Particular solutions in a notched pentagon

The vertices are A(0, 0), B(3, 2), C(4, 0), D(4, 4) and E(0, 3), anticlockwise. Enclose the lowest eigenvalues of the continuum −∇² with hard walls.

Bounds are rounded outwards (lower ones down, upper ones up), and the relative error ε is rounded up.

In polar coordinates about a corner, with θ = 0 on the next side and continuous across the polygon, write [ν] = J_ν(1.71r) sin νθ. If ν is a multiple of 180°/angle, this vanishes on both adjacent sides. The sum u of the terms below solves −∇²u = 1.71²u exactly, and is fitted to be small on the walls. Every fit starts from an accurate finite-element estimate of the level.

corner | angle | terms | r, θ at (1.4, 2.2) | value there
A | 56.31° | 0.34[3.197] | 2.608, 23.8° | 0.141
B | 277.13° | 0.79[0.650] − 1.04[1.299] + 0.91[1.949] − 0.23[2.598] + 1.64[3.248] + 0.46[3.897] + 0.17[4.547] + 1.22[5.196] | 1.612, 236.3° | 1.270
C | 26.57° | 0.07[6.776] | 3.406, 49.8° | −0.004
D | 75.96° | −1.55[2.370] − 2.32[4.739] | 3.162, 20.7° | −0.865
E | 104.04° | 0.76[1.730] − 1.21[3.460] + 0.84[5.190] | 1.612, 60.3° | 0.460

side | u at its midpoint, corner by corner | proved bound on its size along the side
AB | 0.003 + 0.290 − 0.279 = 0.014 | 0.033
BC | −0.033 + 0.451 − 0.422 = −0.004 | 0.043
CD | 0.032 − 0.034 − 0.012 = −0.014 | 0.030
DE | −0.026 − 0.007 − 0.006 = −0.039 | 0.048
EA | −0.002 + 0.019 − 0.012 = 0.005 | 0.044

On the disc of radius 1.05 about (1.4, 2.2), the angular mean of u is 1.002 J₀(1.71r), whose square integrates to 1.002²π×1.05²(J₀² + J₁²), with J₀ = 0.343 and J₁ = 0.581 at the rim. So ‖u‖ ≥ 1.25. Then ε = (wall maximum)√area/‖u‖ ≤ 0.048√10/1.25 ≤ 0.13, and Moler–Payne puts a level between 1.71²/(1 ± ε), in [2.58, 3.37]. It is λ₁, since finite elements prove λ₂ ≥ 4.58. Longer sums, with the wavenumber refitted, give:

terms | relative error ε | lower | upper | time
16 | 0.13 | 2.57 | 3.35 | 0.2 s
24 | 0.0079 | 2.922 | 2.970 | 0.3 s
32 | 0.0011 | 2.9426 | 2.9492 | 0.3 s
40 | 0.00054 | 2.9443 | 2.9476 | 0.4 s
48 | 0.00014 | 2.94550 | 2.94634 | 0.4 s

With one corner left out and all 32 terms placed at the others, ε is 0.62 without B (ν = 0.650), 0.0079 without E (ν = 1.730), 0.0012 without D (ν = 2.370), 0.00079 without C (ν = 6.776) and 0.00074 without A (ν = 3.197).

Higher levels are enclosed in the same way, and numbered by finite-element bounds on their neighbours.

level | the one before ≤ | the next ≥ | ε, 48 terms | enclosure
2 | 2.95 | 6.99 | 0.00033 | 4.6411 to 4.6443
3 | 4.65 | 8.95 | 0.00017 | 7.0989 to 7.1014
4 | 7.11 | 10.4 | 0.00012 | 9.1239 to 9.1262